Where Temple's bound loses for ¹A′ and ³A′ in LiH₂³⁺ (isosceles triangle with apex angle 45°, R = 1.25 bohr)

Two electrons move in the continuum around fixed nuclei: Li and H(2) are each a distance R from H(1), at an angle of 45°, where R = 1.25. In atomic units Ĥ = h₁ + h₂ + 1/r₁₂, with h = −∇²/2 − 3/r_Li − 1/r_H(1) − 1/r_H(2). Energies omit the nuclear repulsion, 3/0.9567 + 1/1.25 + 3/1.25 ≈ 6.336. The point group is Cs, with Li at (0.37, 0, 0), H(1) at (−0.73, −0.60, 0) and H(2) at (−0.38, 0.60, 0). In each of the sectors ¹A′ (totally symmetric) and ³A′, the levels are E₀ ≤ E₁ ≤ …, with each multiplet counted once. How is a trial function's residual spread over kinetic energy, and what does weighting it gain?

Bounds are rounded outwards (lower ones and ρ down, upper ones up), and gaps and percentages come from the printed numbers. Gaps, w and w·m are rounded up, and shares of ‖r‖² down.

Certified lower bounds on the levels of h include −6.390 (1a′), −3.207 (2a′), −2.772 (3a′) and −2.129 (4a′). Their sums bound the levels of Ĥ, as the repulsion is positive. Bazley's projection, 1/r₁₂ ≥ (Q r₁₂ Q)⁻¹ with Q spanned by the pairs of 29 orbitals, restores part of it:

sector | some low configurations without repulsion | Bazley's E₀ ≥ | Bazley's E₁ ≥
¹A′ | (1a′)² −12.780, 1a′ 2a′ −9.597, 1a′ 3a′ −9.162 | −11.166 | −8.614
³A′ | 1a′ 2a′ −9.597, 1a′ 3a′ −9.162, 1a′ 4a′ −8.519 | −8.807 | −8.382

For a normalized ψ of K symmetrized correlated Gaussians, λ = ⟨Ĥ⟩ is an upper bound and r = (Ĥ − λ)ψ is the residual. If λ < ρ ≤ E₁, then (Ĥ − E₀)(Ĥ − ρ) ≥ 0, which gives Temple's E₀ ≥ λ − ‖r‖²/(ρ − λ). Even with half its kinetic energy, h is certified to stay above −11.3. So with T the electrons' kinetic energy and any s > 0, Ĥ + c ≥ (T + s)/2 for c = 22.6 + s/2. Dividing the product by Ĥ + c discounts the residual's short wavelengths, and gives the weighted bound E₀ ≥ λ − μ(ρ + c)/(ρ − λ) for a certified μ ≥ 2⟨r|(T + s)⁻¹|r⟩. Both norms are rounded up far enough to cover the rounding of λ.

Both norms come from m(t) = ⟨r|exp(−tT)|r⟩, in which kinetic energies above about 1/t are damped: ‖r‖² = m(0), and μ must be at least 2∫exp(−st)m(t)dt over t > 0. That integrand is convex, so trapezoids overestimate it, and any μ ≥ Σ w·m will do. The weight w is exp(−st) times the lengths of the intervals beside t, with 2/s for the unbounded one. Each sector's first table has m for several bases, and that sum for the largest, all rounded up. Its second compares some smaller bases' gaps with their error, estimated by the height δ of their λ above the best one.

¹A′ has ρ = −8.614, s = 5 and c = 25.1:

t | m, K = 16 | m, K = 64 | m, K = 256 | w | w·m
0 | 8.05 | 1.44 | 0.331 | 1.00×10⁻⁶ | 3.31×10⁻⁷
1×10⁻⁶ | not computed | not computed | 0.0119 | 5.00×10⁻⁶ | 5.95×10⁻⁸
5×10⁻⁶ | not computed | not computed | 0.00330 | 1.90×10⁻⁵ | 6.27×10⁻⁸
2×10⁻⁵ | not computed | 0.127 | 0.00126 | 9.50×10⁻⁵ | 1.20×10⁻⁷
0.0001 | 1.86 | 0.0522 | 0.000468 | 0.000480 | 2.25×10⁻⁷
0.0005 | 0.704 | 0.0165 | 0.000174 | 0.00190 | 3.31×10⁻⁷
0.002 | 0.292 | 0.00498 | 6.67×10⁻⁵ | 0.00941 | 6.28×10⁻⁷
0.01 | 0.0748 | 0.00124 | 1.77×10⁻⁵ | 0.0457 | 8.09×10⁻⁷
0.05 | 0.0115 | 0.000195 | 2.49×10⁻⁶ | 0.148 | 3.69×10⁻⁷
0.2 | 0.00188 | 2.75×10⁻⁵ | 2.61×10⁻⁷ | 0.203 | 5.30×10⁻⁸

The sum is at most 2.99×10⁻⁶. With μ = 2.99×10⁻⁶ and λ = −11.0700852 the gap is 2.99×10⁻⁶·16.486/2.4560852 ≤ 0.0000201, against Temple's 0.331/2.4560852 ≤ 0.135. So E₀ ∈ [−11.0701053, −11.0700852].

K | λ | δ | ‖r‖² | μ | Temple gap/δ | weighted gap/δ
1 | −10.275 | 0.795 | 40.2 | 1.37 | 30 | 17
2 | −10.858 | 0.212 | 35.6 | 0.417 | 75 | 14
4 | −10.983 | 0.0871 | 24.9 | 0.163 | 121 | 13
8 | −11.046 | 0.0241 | 18.4 | 0.0517 | 314 | 15
16 | −11.0652 | 0.00489 | 8.05 | 0.0113 | 672 | 16

³A′ has ρ = −8.382, s = 5 and c = 25.1:

t | m, K = 16 | m, K = 64 | m, K = 256 | w | w·m
0 | 8.87 | 2.27 | 0.362 | 5.00×10⁻⁶ | 1.81×10⁻⁶
5×10⁻⁶ | not computed | not computed | 0.0157 | 2.00×10⁻⁵ | 3.14×10⁻⁷
2×10⁻⁵ | not computed | 0.405 | 0.00706 | 9.50×10⁻⁵ | 6.71×10⁻⁷
0.0001 | not computed | 0.145 | 0.00268 | 0.000480 | 1.29×10⁻⁶
0.0005 | 1.58 | 0.0510 | 0.00107 | 0.00190 | 2.04×10⁻⁶
0.002 | 0.721 | 0.0199 | 0.000456 | 0.00941 | 4.30×10⁻⁶
0.01 | 0.211 | 0.00576 | 0.000138 | 0.0457 | 6.31×10⁻⁶
0.05 | 0.0469 | 0.00126 | 2.19×10⁻⁵ | 0.148 | 3.25×10⁻⁶
0.2 | 0.00766 | 0.000158 | 2.33×10⁻⁶ | 0.203 | 4.73×10⁻⁷

The sum is at most 2.05×10⁻⁵. With μ = 2.05×10⁻⁵ and λ = −8.797614 the gap is 2.05×10⁻⁵·16.718/0.415614 ≤ 0.000825, against Temple's 0.362/0.415614 ≤ 0.872. So E₀ ∈ [−8.798439, −8.797614].

K | λ | δ | ‖r‖² | μ | Temple gap/δ | weighted gap/δ
2 | −8.466 | 0.332 | 26.5 | 0.428 | 950 | 257
4 | −8.597 | 0.201 | 19.1 | 0.185 | 442 | 72
8 | −8.740 | 0.0576 | 12.0 | 0.0935 | 582 | 76
16 | −8.781 | 0.0166 | 8.87 | 0.0325 | 1339 | 82

At most 2.72 m(t) of ‖r‖² can lie at kinetic energies T < 1/t, so the rest lies higher. That share is shown for the largest basis, using a lower bound on its ‖r‖². The table also gives the factors by which the error and the two norms fall as K grows, and the enclosure's width relative to the ionization energy (the ion's ground energy, from a separate trial function, less this level's upper bound: −6.389 + 11.070 = 4.681 for ¹A′, −6.389 + 8.797 = 2.408 for ³A′).

sector | share of ‖r‖² | K | δ falls by | μ by | ‖r‖² by | width | seconds for the largest basis
¹A′ | 1 − 2.72·0.0119/0.330 ≥ 90% at T > 1000000 | 4 → 16 | 18 | 14 | 3.1 | 0.00043% | 26
³A′ | 1 − 2.72·0.0157/0.361 ≥ 88% at T > 200000 | 4 → 16 | 12 | 5.7 | 2.2 | 0.034% | 25